Weighted clusters for the spin-1/2 Heisenberg model on the frustrated bilayer kagome lattice, J = (1, 1, 1)

Spins 1/2 sit on the infinite frustrated bilayer kagome lattice. Its 2D cell has six sites (A1 to A6), and A3(−1,1) is A3 shifted by (−1,1) cells. Each cell's 27 bonds form three symmetry classes:
class 1, J₁ = 1: A1–A3, A1–A3(−1,1), A1–A5, A1–A5(0,1), A2–A4, A2–A4(1,−1), A2–A6, A2–A6(1,0), A3–A5, A3–A5(1,0), A4–A6, A4–A6(0,1) (in a layer, making separate nets)
class 2, J₂ = 1: A1–A4, A2–A3, A5–A6 (rungs, making dimers)
class 3, J₃ = 1: A1–A2, A1–A2(−1,1), A1–A6, A1–A6(0,1), A2–A5, A2–A5(1,0), A3–A4, A3–A4(1,−1), A3–A6, A3–A6(1,0), A4–A5, A4–A5(0,1) (diagonals between the layers, making a connected net)
H = Σ J Sᵢ·Sⱼ counts each bond once, with ħ = 1. Bound the ground-state energy per site, e.

Bounds are rounded outwards (lower ones down, upper ones up), and a tiny safety margin can shift even round values. Gaps and percentages come from the printed numbers.

Let c₁, c₂, c₃ be the means of ⟨S·S⟩ over each class. Then e = 2c₁ + 0.5 c₂ + 2c₃. Adding angular momenta shows 3c₁ ≥ −3/4 on a triangle (A1, A3, A5), c₁ + 2c₃ ≥ −3/4 on a triangle (A1, A2, A6) and 4c₁ + 2c₂ + 4c₃ ≥ −3/2 on a 5-site simplex (A1, A2, A4, A5, A6). Multiplying by 1/6, 0.5 and 0.25 and summing gives e ≥ −0.8750.

Any state bounds e from above. These repeat a unit along the given cell vectors, perhaps with commuting or disjoint gates on top, so that interval arithmetic can evaluate them on the infinite lattice.
optimized unit | repeated by | e ≤
six unentangled spins | (1,0) (0,1) | −0.375 + 10⁻⁶
six spins with 27 commuting gates exp(−iθSᶻSᶻ), one a bond, in local axes | (1,0) (0,1) | −0.5039
one 16-site and one 8-site cluster | (2,−4) (1,0) | −0.4768
one 16-site and one 8-site cluster joined by five 4-site gates | (2,−2) (1,1) | −0.5217

For Anderson's cluster bound, spread one cell's total couplings, 12 for c₁, 3 for c₂ and 12 for c₃, over the matching terms in a cluster, to make an operator W. Averaged over its symmetry copies, ⟨W⟩ = 6e in the ground state, so e ≥ λ/6 for its lowest eigenvalue λ. The weights can be tuned, and other terms added with weights that cancel over equivalent places, since neither changes that average. These are six of 50 clusters tried with tuned weights, each the best trade-off of bound and simplicity in its size range, except V, picked as a weaker contrast:
I, a 5-site simplex: A1, A2, A4, A5, A6
II, a 6-site simplex with two of its twelve neighbours: A1, A2, A3, A4, A5, A6, A5(1,0), A1(1,−1)
III, a class-2 bond with its eight neighbours: A1, A4, A2, A3, A5, A6, A5(0,1), A6(0,1), A2(−1,1), A3(−1,1)
IV, A1 with its nine neighbours and three further sites: A1, A3(−1,1), A5(0,1), A4, A2(−1,1), A6(0,1), A3, A5, A2, A6, A3(−1,0), A1(0,−1), A2(−1,0)
V, A1 with eight of its nine neighbours and four further sites: A1, A3, A5, A5(0,1), A3(−1,1), A2, A6, A6(0,1), A2(−1,1), A3(−1,0), A3(0,1), A5(1,0), A5(−1,1)
VI, a class-2 bond with its eight neighbours and four further sites: A1, A4, A2(−1,1), A3(−1,1), A5(0,1), A6(0,1), A2, A3, A5, A6, A2(−1,0), A3(−1,0), A1(0,−1), A2(0,1)

The table has certified lower bounds on e, with the number of free weights in brackets. The gap is from a row's best bound to the best trial state's energy, relative to that energy's magnitude, 0.5217.
cluster | sites | bonds by class | equal weights | tuned weights | added pair terms | added four-site terms | gap | seconds
I | 5 | 4+2+4 | −0.8751 | −0.8751 (3) | none free | −0.8751 (4) | 68% | <0.1
II | 8 | 9+3+8 | −0.7683 | −0.7390 (9) | none free | −0.7105 (42) | 36% | 0.4
III | 10 | 12+5+12 | −0.7084 | −0.6751 (3) | none free | −0.6400 (12) | 23% | 1
IV | 13 | 16+6+16 | −0.7339 | −0.6653 (35) | −0.6598 (65) | not run | 26% | 20
V | 13 | 12+4+12 | −1.0651 | −0.6875 (5) | −0.6845 (11) | not run | 31% | 2
VI | 14 | 17+6+17 | −0.7754 | −0.6653 (37) | −0.6595 (75) | not run | 26% | 49
On III, tuned weights close 18% of the gap from −0.7084, added pair terms none and added four-site terms 19%. The 10 sites of III beat the 13 of V by 0.0445.

Number the sites of III from 1 to 10. Each row's terms share its weight evenly.
for | terms | equal weight | mean in a ground state of that W | tuned weight
c₁ | 1–4, 1–5, 1–7, 1–10, 2–3, 2–6, 2–8, 2–9 | 8 | −0.146 | 9.6
c₁ | 3–6, 4–5, 7–10, 8–9 | 4 | −0.333 | 2.4
c₂ | 1–2 | 0.6 | 0.250 | 0.6
c₂ | 3–4, 5–6, 7–8, 9–10 | 2.4 | 0.250 | 2.4
c₃ | 1–3, 1–6, 1–8, 1–9, 2–4, 2–5, 2–7, 2–10 | 8 | −0.146 | 9.6
c₃ | 3–5, 4–6, 7–9, 8–10 | 4 | −0.333 | 2.4
Equal weights let c₃ be −0.333 on 3–5 but −0.146 on the equivalent 1–3. Tuning gives these two terms the weights 0.60 and 1.2, and both means become −0.200 in a mixture of the tuned W's lowest states. For total Sᶻ = 1, 2, 3, 4, 5, W's lowest levels are −4.0500, −4.0500, −4.0500, 0.7500, 6.7500, and no other sector goes below the least of them. With these rounded weights, interval Cholesky factorization proves W ≥ −4.0501, so e ≥ −0.6751.

The best lower bound is the table's entry for III with added four-site terms, whose certificate isn't printed. So −0.6400 ≤ e ≤ −0.5217, which is 0.1467 to 0.2650 below the unentangled state's −0.375. Diagonalizing 18 sites with periods (1,1) (1,−2) gives an uncertified −0.6067.
uncertified mean | optimum of cluster III | best trial state | difference × coefficient in e
c₁ | −0.1912 | −0.1589 | 0.0646
c₂ | 0.2500 | 0.2279 | −0.0111
c₃ | −0.1912 | −0.1590 | 0.0644
The last column adds up to 0.1179, which differs from cluster III's gap of 0.1183 owing to rounding.

Retuning cluster IV, without added terms, at other values of J₃ gives these bounds, beside its uncertified means:
J₃ | e ≥ | c₁ | c₂ | c₃
0.25 | −0.5738 | −0.20 | −0.47 | 0.11
0.5 | −0.5271 | −0.21 | −0.32 | 0.06
0.75 | −0.5685 | −0.21 | 0.23 | −0.18
1.25 | −0.7643 | −0.19 | 0.25 | −0.20
1.5 | −0.8706 | −0.13 | 0.18 | −0.23
2 | −1.1623 | 0.08 | −0.05 | −0.32
Used as a trial state at another J₃, the original ground state has energy e + (2c₃)(J₃ − 1), which can't be below that row's bound. Since e ≤ −0.5217, J₃ = 2 gives c₃ ≥ (−1.1623 + 0.5217)/2 ≥ −0.321 and J₃ = 0.5 gives c₃ ≤ (−0.5271 + 0.5217)/(−1) ≤ 0.006.